⁴⁴Ca in the d3/2–f7/2 shell model with a contact force, spin 5

⁴⁴Ca is modelled as four protons and eight neutrons outside an inert ³²S core, in the finite basis of the orbits 0d3/2 and 0f7/2 at ε = 0 and 2.9 MeV. They interact only through the contact force −C b³ δ(r₁ − r₂), for oscillator orbitals of length b, with C = 60 MeV for pairs of isospin 0 and 80 MeV for isospin 1. Bound E, the lowest of the 2,427 levels with spin I = 5 and either parity.

Bounds are rounded outwards (lower ones down, upper ones up). Gaps come from the printed numbers, and each set of other percentages is rounded to sum to 100%, counting any unlisted rest.

Diagonal elements of the interaction V, in MeV:
d3/2–d3/2, J = 0…3: −2.67, −1.20, −0.53, −1.20
d3/2–f7/2, J = 2…5: −2.69, −0.90, −0.60, −1.14 (T = 0) and 0, −0.40, 0, −1.27 (T = 1)
f7/2–f7/2, J = 0…7: −3.89, −1.53, −0.93, −0.72, −0.45, −0.69, −0.23, −1.19
Between J = 0 pairs in d3/2, f7/2, V ≈ [−2.67, −2.96; −2.96, −3.89].

Average over all determinants of protons (d3/2)⁴, neutrons (d3/2)⁴ (f7/2)⁴. Pair counts times means of the unrounded V, isospin 0 then 1, are 10·(−1.2000) + 18·(−0.8889) for d3/2–d3/2, 8·(−1.1786) + 24·(−0.5238) for d3/2–f7/2 and 6·(−0.5559) for f7/2–f7/2. With Σε = 11.6, this centroid, taken without regard to spin, is −41.74.

H is the sum over 66 pairs of V + (ε₁ + ε₂)/11, whose lowest eigenvalues, with their (J, T), are at least −5.999 (0⁺, 1), −2.431 (2⁻, 0), −2.190 (1⁺, 0), −1.322 (3⁺, 0) and −1.117 (2⁺, 1). So E ≥ 66·(−5.999) ≥ −395.94. By Yang's bound one pair state holds at most 12·14/(2·24) = 7/2 pairs, so filling the multiplets gives E ≥ (21/2)·(−5.999) + (35/2)·(−2.431) + (21/2)·(−2.190) + (49/2)·(−1.322) + 3·(−1.117) ≥ −164.27.

Minimizing ⟨H⟩ over two-body density matrices that obey necessary conditions gives a lower bound. Coupled to good angular momentum, the matrix has 24 entries, with ⟨I²⟩ = 30 (which fixes the spin only on average) and ⟨T²⟩ ≥ 6. D, Q and G require ⟨O†O⟩ ≥ 0 for O = aa, a†a† and a†a, and T1 and T2 require ⟨O†O + OO†⟩ ≥ 0 for a†a†a† and a†a†a, in blocks labelled by the rank, parity and isospin of O. Where a row's optimum clearly violates a block not yet imposed, one is named. The last row gives up isospin averaging, to fix exactly Z = 4 valence protons.
conditions | blocks, largest size | E ≥ | gap | violated eigenvalue | time
D | 16, 2 | −248.85 | 6517% | G(1⁺, 0): −7.1 | 20 ms
DQ | 32, 2 | −230.73 | 5938% | G(1⁺, 0): −4.6 | 30 ms
DG | 40, 2 | −55.15 | 328% | Q(0⁺, 1): −0.15 | 40 ms
DQG | 56, 2 | −54.72 | 315% | T2(3/2⁻, 1/2): −0.16 | 50 ms
+T1 | 89, 7 | −53.85 | 287% | T2(9/2⁻, 1/2): −0.12 | 90 ms
+T2 | 128, 20 | −50.43 | 178% | – | 0.3 s
+sharp Z | 142, 40 | −49.06 | 134% | – | 0.9 s
From above, diagonalization in the better parity sector (6,028 states, 0.6 s) gives −44.87. So −49.06 ≤ E ≤ −44.87 MeV, with the lower bound from the +sharp Z row, whose own certificate isn't printed. Gaps to that upper bound are shares of 3.13 MeV, the trial state's gain below the centroid.

In the trial state, the DQG certificate's squares make up its gap of 9.85 MeV (G 87%, Q 8%, D 5%). Of its 24 G blocks, these matter most. Listed, from unrounded values, are the lowest eigenvalue at the DQ optimum, the MeV lost if the block is dropped, its squares' value in the trial state, and the main transitions in its leading square.
block | eigenvalue | loss | value | transitions
(3⁺, 0) | −4.64 | 7.0 | 0.88 | 95% f7/2→f7/2, 5% d3/2→d3/2
(2⁻, 1) | −0.64 | 5.4 | 2.12 | 83% f7/2→d3/2, 17% d3/2→f7/2
(5⁺, 0) | −1.63 | 3.8 | 0.55 | 100% f7/2→f7/2
(2⁻, 0) | −2.92 | 3.3 | 0.41 | 78% f7/2→d3/2, 22% d3/2→f7/2
(4⁻, 0) | −2.75 | 3.1 | 0.41 | 91% f7/2→d3/2, 9% d3/2→f7/2
(1⁺, 1) | −1.82 | 2.3 | 1.86 | 53% d3/2→d3/2, 47% f7/2→f7/2
(1⁺, 0) | −4.64 | 0.91 | 0.89 | 98% d3/2→d3/2
(5⁻, 0) | −2.74 | 0.65 | 0.75 | 73% f7/2→d3/2, 27% d3/2→f7/2

The orbits' occupations (uncertified), and the number of pairs in the fullest J = 0 isotriplet:
optimum | d3/2 | f7/2 | pairs
DQ | 4.00 | 8.00 | 36.89
DQG | 6.10 | 5.90 | 3.84
+T1 | 6.18 | 5.82 | 3.75
+T2 | 6.87 | 5.13 | 3.21
diagonalization | 6.40 | 5.60 | 2.58

With ⟨H⟩ ≤ −44.87 added, the last rung proves that the lowest state has, on average, 4.58 to 7.98 nucleons in d3/2 and 4.02 to 7.42 in f7/2.